Is Seidl's plan optimal for five particles with a Gaussian repulsion?

On a continuous line, the unit cells from x = 0 to 11 have constant densities ρ = A 0.7, B 0.7, C 0.5, D 0.2, E 0.2, F 0.3, G 0.5, H 0.7, J 0.6, K 0.4, L 0.2. Pairs at distance d repel with w = exp(−d²/6.25). V is the least mean repulsion of any plan, a joint distribution of the 5 positions with density ρ.

Bounds on V are rounded outwards (lower ones down, upper ones up), and percentages come from the printed numbers. Numbers after “at least” are rounded down, and those after “within” up, as is the constant κ.

With ∫xρ = 25.4 and ∫x²ρ ≈ 182.867, the mean d² of a pair is at most (1/2)(182.867 − 645.16/5) ≈ 26.92, which would need a fixed centre of mass. As w is falling and convex in d², V ≥ 0.134.

The running totals of ρ are 0.7, 1.4, 1.9, 2.1, 2.3, 2.6, 3.1, 3.8, 4.4, 4.8, 5. Seidl's plan puts particles where they reach t, t + 1, t + 2, t + 3 and t + 4, for t uniform in (0, 1), moving linearly through
t | positions | repulsion, at the unrounded positions
0 | 0, 1.43, 3.5, 6.8, 8.33 | 2.262
0.1 | 0.14, 1.57, 4, 7, 8.5 | 2.187
0.3 | 0.43, 1.86, 5, 7.29, 8.83 | 2.183
0.4 | 0.57, 2, 5.33, 7.43, 9 | 2.212
0.6 | 0.86, 2.4, 6, 7.71, 9.5 | 2.201
0.7 | 1, 2.6, 6.2, 7.86, 9.75 | 2.157
0.8 | 1.14, 2.8, 6.4, 8, 10 | 2.113
0.9 | 1.29, 3, 6.6, 8.17, 10.5 | 1.958
1 | 1.43, 3.5, 6.8, 8.33, 11 | 1.779
Integrating over t gives V ≤ 2.1374. The plan would be optimal if w were convex in d, but w is concave below d ≈ 1.77. The tangent at d = 2.81 stays under w down to 0, and using it on that stretch makes w convex and gives V ≥ 1.9574. The two differ because neighbours come within 1.43.

A plan on cell centres becomes a continuous one, with the same distances, when all particles slide together across their cells. This one gives V ≤ 2.211:
probability | cells | d | repulsion, rounded
0.1 | ABDGJ | 1, 3, 6, 8, 2, 5, 7, 3, 5, 2 | 2.421
0.1 | ABEHJ | 1, 4, 7, 8, 3, 6, 7, 3, 4, 1 | 2.337
0.1 | ACFHK | 2, 5, 7, 9, 3, 5, 7, 2, 4, 2 | 1.934
0.1 | ACFJJ | 2, 5, 8, 8, 3, 6, 6, 3, 3, 0 | 2.263
0.2 | ACGHK | 2, 6, 7, 9, 4, 5, 7, 1, 3, 2 | 2.243
0.1 | ACGHL | 2, 6, 7, 10, 4, 5, 8, 1, 4, 3 | 1.793
0.1 | BBEHJ | 0, 3, 6, 7, 3, 6, 7, 3, 4, 1 | 2.647
0.1 | BBFHK | 0, 4, 6, 8, 4, 6, 8, 2, 4, 2 | 2.293
0.1 | BDGJL | 2, 5, 7, 9, 3, 5, 7, 2, 4, 2 | 1.934

For a lower bound, take any plan and round each coordinate up or down at random, independently and without bias, to a mesh of spacing h. That adds a variance of h²/6 on average, so if w″ ≤ κ the repulsion rises by at most κh²/6 for each pair, or 5κh²/3 in all. Here w″ peaks at d² = 9.375, and κ = 0.143 suffices. Whatever the plan, each cell's weight goes equally to its ends, giving node occupations m. So for any potential u on the nodes, the rounded plan costs at least the mesh bound, Σmu + min(repulsion − Σu), minimized over all their configurations. For h = 1, with an optimal u rounded:
x = 0, 1, 2, 3, 4, 5, 6, 7, 8, 9, 10, 11: m = 0.35, 0.7, 0.6, 0.35, 0.2, 0.25, 0.4, 0.6, 0.65, 0.5, 0.3, 0.1; u = 0.504, 0.888, 0.944, 0.794, 0.723, 0.723, 0.991, 1.202, 1.184, 0.837, 0.352, 0
Rounded down, Σmu is 4.3789 and the minimum is −2.2765, with particles at 0, 2, 4, 7 and 9.

Finer meshes, with upper bounds from sliding plans across cells of side h (the best of which stands for V in gap/V), give
h | nodes | mesh bound | 5κh²/3, rounded up | V ≥ | V ≤ | gap/V | time
1 | 12 | 2.102 | 0.239 | 1.863 | 2.211 | 16% | 0.04 s
1/2 | 23 | 2.123 | 0.060 | 2.063 | 2.146 | 3.9% | 0.1 s
1/4 | 45 | 2.1270 | 0.0149 | 2.1121 | 2.1323 | 0.95% | 3 s

In the finest mesh plan, particles can coincide, and the centre of mass has variance 0.28, against 0.37 in Seidl's. A particle's mean distance to its nearest neighbour, by its cell, is (uncertified)
cell | A | B | C | D | E | F | G | H | J | K | L
Seidl's plan | 1.47 | 1.56 | 1.57 | 2.07 | 2.53 | 2.00 | 1.59 | 1.61 | 1.54 | 1.79 | 2.33
mesh plan | 1.75 | 1.09 | 1.75 | 2.12 | 2.44 | 2.25 | 1.38 | 1.59 | 1.11 | 1.95 | 2.50

The best of these bounds are 2.1121 ≤ V ≤ 2.1323, so Seidl's plan is too high by at least 0.23%. Changing the range in w = exp(−d²/s), and taking the better of the mesh h = 1/4 and the bounds from Seidl's plan:
s | V ≥ | V ≤ | Seidl's plan | which is
1 | 0.1936 | 0.1937 | 0.1937 | optimal, as the tangent at d = 1.13 leaves w unchanged at all its distances
2.25 | 0.8113 | 0.8210 | 0.8210 | within 1.2%, but not proved optimal
16 | 3.8096 | 3.8197 | 3.8751 | too high by at least 1.4%
56.25 | 6.7259 | 6.7303 | 6.7940 | too high by at least 0.94%